Intermediate Hamiltonians for the field of an exponential charge

In the continuum in three dimensions, H = −½∇² + V(r) in atomic units, with V(r) = −1/r + (1/r + 0.25)e^(−0.5r). Bound the lowest level E with ℓ = 2 and with ℓ = 3, by splitting off a solvable Coulomb Hamiltonian H₀ and projecting the rest on N functions. Errors, in brackets, are relative to the binding energy.

Bounds are rounded outwards (lower ones down, upper ones up), and the Sturmians' κ and Z in the safe direction. Errors come from the printed numbers.

Write H = H₀ + W with W > 0. By Cauchy–Schwarz, W ≥ Σ|i⟩(B⁻¹)ᵢⱼ⟨j| for any N functions, where Bᵢⱼ = ⟨i|1/W|j⟩. Bazley takes H₀'s lowest eigenstates, so the levels are bounded below by those of an N×N matrix, but capped at the first level of H₀ that is left out. Ritz's upper bound uses ⟨i|W|j⟩ in place of B⁻¹. Integrals and eigenvalues are enclosed in interval arithmetic, and errors are measured from the middle of a validated node count's interval. The tables give that matrix's lowest eigenvalue, the cap, and the resulting bounds.

For ℓ = 2, −0.049580647 < E < −0.049580646, and the next level is between −0.02862 and −0.02861. The base potential −1.05/r leaves W = 0.05/r + (1/r + 0.25)e^(−0.5r). H₀'s levels begin −49/800, −441/12800 and −0.02205, and its first two reduced radial functions are r³e^(−7r/20) and (1 − 7r/80)r³e^(−21r/80). In the first, ⟨1/W⟩ ≈ 141.5368, whose inverse 0.00706530 replaces ⟨W⟩ = 6440147/398131200 ≈ 0.0161759. For N = 2, with normalized functions, B ≈ [[141.5368, −84.67037], [−84.67037, 385.1357]] and B⁻¹ ≈ [[0.00813521, 0.00178849], [0.00178849, 0.00298968]].
N | matrix's lowest | cap | lower | Ritz | lower, next level
1 | −0.05418 | −441/12800 | −0.0542 (9.3%) | −0.0450 (9.2%) | −0.0345 (21%)
2 | −0.05326 | −0.02205 | −0.0533 (7.5%) | −0.0479 (3.4%) | −0.0314 (9.7%)
3 | −0.05289 | −49/3200 | −0.0529 (6.7%) | −0.0483 (2.6%) | −0.0310 (8.3%)
4 | −0.05270 | −9/800 | −0.0527 (6.3%) | −0.0485 (2.2%) | −0.0309 (8.0%)
6 | −0.05251 | −49/7200 | −0.0526 (6.1%) | −0.04869 (1.8%) | −0.0307 (7.3%)

The deeper base −2.8/r, tuned for N = 6, has the levels −98/225, −0.245 and −0.1568. In its lowest state, ⟨1/W⟩ ≈ 1.813715, whose inverse 0.551355 replaces ⟨W⟩ ≈ 0.682375. For N = 2, with normalized functions, B ≈ [[1.813715, −0.6979324], [−0.6979324, 4.016127]] and B⁻¹ ≈ [[0.590868, 0.102682], [0.102682, 0.266841]].
N | matrix's lowest | cap | lower | Ritz | lower, next level
1 | 0.1158 | −0.245 | −0.245 (394%) | 0.247 (598%) | −0.245 (756%)
2 | −0.03389 | −0.1568 | −0.157 (217%) | −0.0242 (51%) | −0.157 (449%)
3 | −0.048843 | −49/450 | −0.1089 (120%) | −0.0483 (2.6%) | −0.1089 (281%)
4 | −0.04957665 | −0.08 | −0.0800 (61%) | −0.049564 (0.034%) | −0.0800 (180%)
6 | −0.049581425 | −98/2025 | −0.04958143 (0.0016%) | −0.0495790 (0.0033%) | −0.0484 (69%)
The cap sets the lower bound on E at N = 1, 2, 3 and 4.

Bound Coulomb states are not complete, but the Sturmians Sₙ, which are r³ e^(−κr) times Laguerre polynomials orthonormal in the weight 1/r, are. With a base −Z/r, they make H₀ + ½κ² diagonal, with entries κ(n + 3) − Z for n = 0, 1, …. Projecting W on Sₙ/r then proves E ≥ −½κ² if that diagonal plus B⁻¹ is positive, and no omitted entry is negative. Any Z ≥ 1 keeps W positive, and Z is taken about as large as the omitted entries allow. The Ritz column uses its own κ, at which −½κ² is its result. For N = 1, κ = 0.31538 and Z = 1.26 give the entries −0.31386 and 0.00152, and B⁻¹ ≈ 0.3138648 lifts the first to 4.8×10⁻⁶. For N = 2, κ = 0.314933 and Z = 1.57 give the entries −0.625201, −0.310268 and 0.004665. Then B ≈ [[1.586805, −0.1447794], [−0.1447794, 1.568939]], and the sum [[0.0103471, 0.0586475], [0.0586475, 0.332517]] has determinant 1.1×10⁻⁶.
N | κ | Z | lower | Sturmian Ritz | time
1 | 0.31538 | 1.26 | −0.04974 (0.32%) | −0.0482 (2.8%) | 40 ms
2 | 0.314933 | 1.57 | −0.049592 (0.023%) | −0.04942 (0.32%) | 0.1 s
3 | 0.3149015 | 1.88 | −0.04958148 (0.0017%) | −0.049562 (0.038%) | 0.2 s
4 | 0.31489942 | 2.2 | −0.04958083 (0.00037%) | −0.0495793 (0.0027%) | 0.2 s
From below, four Sturmians beat the best result with six bound states.

For ℓ = 3, −0.0306307805 < E < −0.0306307804, and the next level is between −0.019611 and −0.019610. With the base −1.05/r, H₀'s levels begin −441/12800, −0.02205 and −49/3200, and its first two reduced radial functions are r⁴e^(−21r/80) and (1 − 21r/400)r⁴e^(−21r/100). In the first, ⟨1/W⟩ ≈ 323.413, whose inverse 0.00309202 replaces ⟨W⟩ ≈ 0.00419864. For N = 2, with normalized functions, B ≈ [[323.413, −113.581], [−113.581, 591.316]] and B⁻¹ ≈ [[0.00331569, 0.000636884], [0.000636884, 0.00181348]].
N | matrix's lowest | cap | lower | Ritz | lower, next level
1 | −0.031361 | −0.02205 | −0.03137 (2.4%) | −0.03025 (1.2%) | −0.0221 (13%)
2 | −0.031175 | −49/3200 | −0.03118 (1.8%) | −0.03045 (0.59%) | −0.02020 (3.0%)
3 | −0.031109 | −9/800 | −0.03111 (1.6%) | −0.03049 (0.46%) | −0.02007 (2.3%)
4 | −0.031076 | −441/51200 | −0.03108 (1.5%) | −0.03051 (0.39%) | −0.02003 (2.1%)
6 | −0.031044 | −0.0055125 | −0.03105 (1.4%) | −0.030533 (0.32%) | −0.01998 (1.9%)

The deeper base −2.4/r, tuned for N = 6, has the levels −0.18, −0.1152 and −0.08. In its lowest state, ⟨1/W⟩ ≈ 5.092906, whose inverse 0.196352 replaces ⟨W⟩ ≈ 0.230123. For N = 2, with normalized functions, B ≈ [[5.09291, −1.67982], [−1.67982, 9.27433]] and B⁻¹ ≈ [[0.208827, 0.0378240], [0.0378240, 0.114675]].
N | matrix's lowest | cap | lower | Ritz | lower, next level
1 | 0.01635 | −0.1152 | −0.1152 (276%) | 0.0502 (264%) | −0.1152 (487%)
2 | −0.02642 | −0.08 | −0.0800 (161%) | −0.0240 (22%) | −0.0800 (308%)
3 | −0.030467 | −72/1225 | −0.0588 (92%) | −0.03033 (0.98%) | −0.0588 (200%)
4 | −0.030630268 | −0.045 | −0.0450 (47%) | −0.0306286 (0.0071%) | −0.0450 (129%)
6 | −0.0306308789 | −0.0288 | −0.030630879 (0.00032%) | −0.03063062 (0.00052%) | −0.0288 (47%)
The cap sets the lower bound on E at N = 1, 2, 3 and 4.

With Sturmians, the entries are κ(n + 4) − Z. For N = 1, κ = 0.24766 and Z = 1.23 give the entries −0.23936 and 0.0083, and B⁻¹ ≈ 0.239388 lifts the first to 0.000028. For N = 2, κ = 0.247538 and Z = 1.48 give the entries −0.489848, −0.24231 and 0.005228. Then B ≈ [[2.04006705, −0.0541163066], [−0.0541163066, 2.00396122]], and the sum [[0.000683357, 0.0132466], [0.0132466, 0.257059]] has determinant 1.9×10⁻⁷.
N | κ | Z | lower | Sturmian Ritz | time
1 | 0.24766 | 1.23 | −0.030668 (0.12%) | −0.030548 (0.27%) | 40 ms
2 | 0.247538 | 1.48 | −0.0306376 (0.022%) | −0.030598 (0.11%) | 0.1 s
3 | 0.2475164 | 1.73 | −0.0306322 (0.0046%) | −0.030619 (0.038%) | 0.3 s
4 | 0.2475118 | 1.98 | −0.03063105 (0.00088%) | −0.0306273 (0.011%) | 0.4 s
From below, these Sturmians don't beat the best result with six bound states.